Is there a bond in the 3dπ state of an electron and the charges 1.2 and 1?

An electron in ℝ³ has H = −½Δ − 1.2/r_A − 1/r_B in atomic units, with A and B fixed R apart. In ξ = (r_A+r_B)/R and η = (r_B−r_A)/R, the level that becomes 3d in the united atom, 3dπ, has axial angular momentum m = 1, no node in ξ and one node in η. With its energy E(R), does W = E + 1.2/R have a well, or dip under its limit at infinite R?

Bounds are rounded outwards (lower ones down, upper ones up), with the well's depth rounded down.

2pπ and 3dπ never cross, so at large R they end at −9/50 (n = 2 on A) and −1/8 (n = 2 on B), 3dπ with parabolic numbers n₁ = 0, n₂ = 0. There W ≈ −1/8 + 36/(5R³) (uncertified), which repels at long range through the n = 2 state's quadrupole.

With E = −2p²/R², 2r_Ar_B(H−E) is the sum of X = −∂(ξ²−1)∂ + 1/(ξ²−1) + p²(ξ²−1) − 2.2Rξ on ξ > 1 and Y = −∂(1−η²)∂ + 1/(1−η²) + p²(1−η²) − 0.2Rη on |η| < 1. X's lowest eigenvalue α and Y's second β grow with p and cancel at the level, so 3dπ lies above a trial energy exactly when α + β > 0 there. On Laguerre and Legendre series, X and Y are diagonal plus a sum of squares. Dropping the squares beyond a cut gives exact floors under α and β, and zeroing the coefficients beyond it gives ceilings.
An uncertified scan of the curve suggests three distances, and their energies the trial value W = −0.1249, where p² = 0.6R + 0.06245R²:
R = 10, p² ≈ 12.245: α ≥ −12.7 and β ≥ 12.9, so α + β ≥ 0.2.
R = 15, p² ≈ 23.051: α ≤ −19.044 and β ≤ 19.033, so α + β ≤ −0.011.
R = 20, p² ≈ 36.980: α ≥ −25.275 and β ≥ 25.287, so α + β ≥ 0.012.
So W is under −0.1249 at 15 but above it at 10 and 20, and has a minimum between. Shorter cuts at N Laguerre and L Legendre terms show how many that takes:
N | L | W(10) ≥ | W(15) ≤ | W(20) ≥ | well? | time
2 | 3 | −0.19689 | −0.11557 | −0.36370 | undecided | 5 ms
2 | 5 | −0.12338 | −0.12454 | −0.15734 | undecided | 5 ms
2 | 7 | −0.12027 | −0.12497 | −0.12581 | undecided | 5 ms
2 | 9 | −0.12026 | −0.12498 | −0.12495 | yes | 4 ms
3 | 9 | −0.12011 | −0.12500 | −0.12483 | yes | 5 ms
3 | 11 | −0.12011 | −0.12500 | −0.12482 | yes | 5 ms

Closer triples narrow it. W(15) is at least 2.6×10⁻⁵ under W(14) and 4.0×10⁻⁵ under W(16). W(14.8) is at least 5.1×10⁻⁷ under W(14.6) and 2.6×10⁻⁶ under W(15). W(14.72) is at least 3.1×10⁻⁸ under W(14.7) and 2.4×10⁻⁹ under W(14.74). So a minimum lies within 0.02 of 14.72, where W ≤ −0.12500641.

Here are more enclosures along 3dπ. The kinetic energy T, and W's slope, which the virial theorem gives as −(W+T)/R from unrounded values, are uncertified.
R | E | W + 1/8 | T | slope
8.8 | [−0.2502, −0.2501] | [0.0111, 0.0113] | 0.177 | −0.0072
12 | [−0.224175, −0.224174] | [0.000825, 0.000826] | 0.135 | −0.00090
15 | [−0.20500361, −0.20500360] | [−0.00000361, −0.00000360] | 0.125 | 2.0×10⁻⁵
18 | [−0.191532, −0.191531] | [0.000134, 0.000136] | 0.124 | 3.8×10⁻⁵
21.6 | [−0.180363, −0.180362] | [0.000192, 0.000194] | 0.125 | 2.4×10⁻⁷
24 | [−0.174818, −0.174817] | [0.000182, 0.000183] | 0.125 | −7.6×10⁻⁶
37 | [−0.1573497, −0.1573496] | [0.0000827, 0.0000829] | 0.125 | −5.1×10⁻⁶

The product RE falls as R grows, so a floor under E at one R also bounds W a little way inwards. But that gives away about T times the relative length of each step, and 1500 steps didn't prove a floor within the well's depth of its bottom.

So W reaches −0.12500641 or less; no floor between the points is proved here. 3dπ is bound by at least 6.41×10⁻⁶ hartree (0.00017 eV) against −1/8, behind a barrier that rises at least 0.00019 above that limit, as W(21.6) ≥ −0.12480694. Multiplying both charges by t, at R/t, multiplies E by t² and the repulsion by t³, so it stays bound for t < 1 + 6.41×10⁻⁶×14.72/1.2, which is at least 1.000078.